Concavity in a coupling for Rydberg atoms with blockade on a star with three arms

The bonds ⟨ij⟩ are 1–2, 1–3, 1–4. Each atom is 0 or 1 (excited, at energy δ), and bonded atoms are never both excited. Each allowed flip has amplitude −g. Bound the lowest eigenvalue E(δ) over the whole range given, and at its midpoint the ground-state mean O of dH/dδ, which is the number of excited sites.
  (a) g = 2 on site 1 and 3 elsewhere; −2 ≤ δ ≤ 0
  (b) g = 3 on site 1 and 1 elsewhere; −8 ≤ δ ≤ −4
  (c) g = 1; −6 ≤ δ ≤ −2
  (d) g = 3; 0 ≤ δ ≤ 4

Bounds are rounded outwards (lower ones down, upper ones up). Percentages come from the rounded numbers as printed.

(a) No off-diagonal element is positive, so by Perron–Frobenius some ground state is nonnegative and has every symmetry. Up to the site permutations (2 3 4) and (2 3), the amplitudes (with their weights) are ψ₁ on 0000 (1), ψ₂ on 1000 (1), ψ₃ on 0100 (3), ψ₄ on 0110 (3), ψ₅ on 0111 (1). The weight w counts the configurations that share an amplitude. H is symmetric for the squared norm Σ wψ², and ⟨H⟩ = Σ wψ(Hψ)/Σ wψ². On the amplitudes, H acts as
  (Hψ)₁ = −2ψ₂ − 9ψ₃
  (Hψ)₂ = −2ψ₁ + δψ₂
  (Hψ)₃ = −3ψ₁ + δψ₃ − 6ψ₄
  (Hψ)₄ = −6ψ₃ + 2δψ₄ − 3ψ₅
  (Hψ)₅ = −9ψ₄ + 3δψ₅

For any positive ψ, the lowest level is a weighted average of the entry-by-entry ratios Hψ/ψ, as the overlap of ψ with that nonnegative ground state shows. So the least ratio is a lower bound (Barta). Barta's bound at the two ends:
  at δ = −2, ψ = (18, 4, 24, 33, 46) gives Hψ = (−224, −44, −300, −414, −573) and E ≥ −138/11 ≥ −12.55
  at δ = 0, ψ = (60, 14, 57, 56, 56) gives Hψ = (−541, −120, −516, −510, −504) and E ≥ −255/28 ≥ −9.11
A minimum of linear functions is concave, so in between E lies above the chord through these bounds: E ≥ −9.11 + 1.72δ.

The trial state (10, 2, 11, 13, 15) gives
  E ≤ [−1030 − 40 − 3564 − 4329 − 1755 + (4 + 363 + 1014 + 675)δ]/(100 + 4 + 363 + 507 + 225) = (−10718 + 2056δ)/1199,
so −10.830 ≤ E(−1) ≤ −10.65. The midpoint's ground state is a trial state at both ends, so E(midpoint ± s) ≤ E(midpoint) ± sO. Thus (−9.11 + 10.65) ≤ O ≤ (−10.65 + 12.55), or 1.540 ≤ O ≤ 1.900. Numerically (uncertified) E(−1) ≈ −10.656 and O ≈ 1.726, so the range is 21% of |O|.

(b) Now
  (Hψ)₁ = −3ψ₂ − 3ψ₃
  (Hψ)₂ = −3ψ₁ + δψ₂
  (Hψ)₃ = −ψ₁ + δψ₃ − 2ψ₄
  (Hψ)₄ = −2ψ₃ + 2δψ₄ − ψ₅
  (Hψ)₅ = −3ψ₄ + 3δψ₅

Barta's bound at the two ends:
  at δ = −8, ψ = (1, 1, 1, 6, 48) gives Hψ = (−6, −11, −21, −146, −1170) and E ≥ −195/8 ≥ −24.38
  at δ = −4, ψ = (1, 1, 3, 12, 50) gives Hψ = (−12, −7, −37, −152, −636) and E ≥ −12.72
The chord gives E ≥ −1.06 + 2.915δ.

The trial state (0, 0, 0, 2, 13) gives
  E ≤ [−78 − 78 + (24 + 507)δ]/(12 + 169) = (−156 + 531δ)/181,
so −18.550 ≤ E(−6) ≤ −18.46. The ends then give (−12.72 + 18.46)/2 ≤ O ≤ (−18.46 + 24.38)/2, or 2.870 ≤ O ≤ 2.960. Numerically E(−6) ≈ −18.487 and O ≈ 2.923, so the range is 3.1% of |O|.

(c) Now
  (Hψ)₁ = −ψ₂ − 3ψ₃
  (Hψ)₂ = −ψ₁ + δψ₂
  (Hψ)₃ = −ψ₁ + δψ₃ − 2ψ₄
  (Hψ)₄ = −2ψ₃ + 2δψ₄ − ψ₅
  (Hψ)₅ = −3ψ₄ + 3δψ₅

Barta's bound at the two ends:
  at δ = −6, ψ = (1, 1, 1, 4, 24) gives Hψ = (−4, −7, −15, −74, −444) and E ≥ −37/2 = −18.5
  at δ = −2, ψ = (4, 1, 9, 21, 50) gives Hψ = (−28, −6, −64, −152, −363) and E ≥ −7.26
The chord gives E ≥ −1.64 + 2.81δ.

The trial state (0, 0, 1, 4, 15) gives
  E ≤ [−24 − 204 − 180 + (3 + 96 + 675)δ]/(3 + 48 + 225) = (−408 + 774δ)/276,
so −12.880 ≤ E(−4) ≤ −12.69. The ends then give (−7.26 + 12.69)/2 ≤ O ≤ (−12.69 + 18.5)/2, or 2.715 ≤ O ≤ 2.905. Numerically E(−4) ≈ −12.708 and O ≈ 2.842, so the range is 6.7% of |O|.

(d) Now
  (Hψ)₁ = −3ψ₂ − 9ψ₃
  (Hψ)₂ = −3ψ₁ + δψ₂
  (Hψ)₃ = −3ψ₁ + δψ₃ − 6ψ₄
  (Hψ)₄ = −6ψ₃ + 2δψ₄ − 3ψ₅
  (Hψ)₅ = −9ψ₄ + 3δψ₅

Barta's bound at the two ends:
  at δ = 0, ψ = (42, 14, 38, 37, 37) gives Hψ = (−384, −126, −348, −339, −333) and E ≥ −339/37 ≥ −9.17
  at δ = 4, ψ = (56, 18, 27, 14, 8) gives Hψ = (−297, −96, −144, −74, −30) and E ≥ −16/3 ≥ −5.34
The chord gives E ≥ −9.17 + 0.9575δ.

The trial state (15, 5, 10, 7, 5) gives
  E ≤ [−1575 − 225 − 2610 − 1575 − 315 + (25 + 300 + 294 + 75)δ]/(225 + 25 + 300 + 147 + 25) = (−6300 + 694δ)/722,
so −7.255 ≤ E(2) ≤ −6.8. The ends then give (−5.34 + 6.8)/2 ≤ O ≤ (−6.8 + 9.17)/2, or 0.730 ≤ O ≤ 1.185. Numerically E(2) ≈ −6.806 and O ≈ 0.929, so the range is 49% of |O|.